Relaxation rate of a birth–death process with stimulated and spontaneous emission

A count n = 0, 1, 2, … rises by one at rate b(n) = 0.25n(n − 1) + (n + 1) (pairwise autocatalysis + stimulated and spontaneous emission) and falls by one at rate d(n) = 0.5n(n + 5) (recombination with an excess partner). Bound the generator's gap Δ, with no cut-off on n.

Bounds are rounded outwards (lower ones down, upper ones up), and the constant B in Hardy's inequality is rounded up. Percentages come from the printed bounds.

For any observable f, the differences f(n+1) − f(n) decay under a tridiagonal matrix whose row n is −d(n), a(n) = b(n) + d(n+1), −b(n+1). Constants drop out, so its lowest level is Δ. A positive trial vector with successive ratios v(n) gives Chen's Barta-type bound Δ ≥ inf κ(n), κ = a(n) − d(n)/v(n−1) − b(n+1)v(n).
With v = 1, κ = 0.5n + 2, and runs 2, 2.5, 3, 3.5, 4, 4.5, …. Its least value is at n = 0, so Δ ≥ 2.

From π(n+1)/π(n) = b(n)/d(n+1), the equilibrium π runs 0.681, 0.227, 0.065, 0.019, 0.0058, …, with median 0. Hardy's inequality gives Δ ≥ 1/(4B), where B is the largest product of a tail's probability and the resistance Σ1/(πb) between it and the median. From the unrounded π, the largest is 0.319 × 1.47 for n ≥ 1. So Δ ≥ 1/(4 × 0.469) ≥ 0.533.

To force κ ≥ x, take p(n) = b(n+1)v(n) from the pivots p(n) = a(n) − x − b(n)d(n)/p(n−1):
n | b | d | a | p at x = 2.38, rounded down | at 2.4, up
0 | 1 | 0 | 4 | 1.62 | 1.6
1 | 2 | 3 | 9 | 2.91 | 2.85
2 | 3.5 | 7 | 15.5 | 4.7 | 4.51
3 | 5.5 | 12 | 23.5 | 7.07 | 6.47
4 | 8 | 18 | 33 | 10.2 | 8.35
5 | 11 | 25 | 44 | 14.6 | 8.67
6 | 14.5 | 33 | 56.5 | – | −1.09
As p(5) ≥ b(6), continue with v = 1. Then κ(6 + j) − 2.38 ≥ 0.5j + 2.62 ≥ 0, so Δ ≥ 2.38. The pivot −1.09 shows that a finite block has a level at or below 2.4, so Δ ≤ 2.4.

The same two tests, with x optimized:
pivots kept | tail v | Δ ≥ | Δ ≤ | width over the best upper bound | seconds
2 | 1 | 2.18 | 3.01 | 35% | 0.01
4 | 1 | 2.350 | 2.51 | 6.7% | 0.01
6 | 1 | 2.3831 | 2.412 | 1.2% | 0.01
9 | 1 | 2.38907 | 2.3913 | 0.093% | 0.01
11 | 1 | 2.38940 | 2.38979 | 0.016% | 0.01
13 | 1 | 2.38945 | 2.38953 | 0.0033% | 0.01
15 | 1 | 2.38946 | 2.38949 | 0.0013% | 0.01

So 2.38946 ≤ Δ ≤ 2.38949, a width of 0.0013% of the upper bound. Hardy reaches 22% of that bound, and v = 1 reaches 84%. The test function n has ⟨b⟩/Var n ≈ 1.55/0.633, about 1.02 times that bound (uncertified).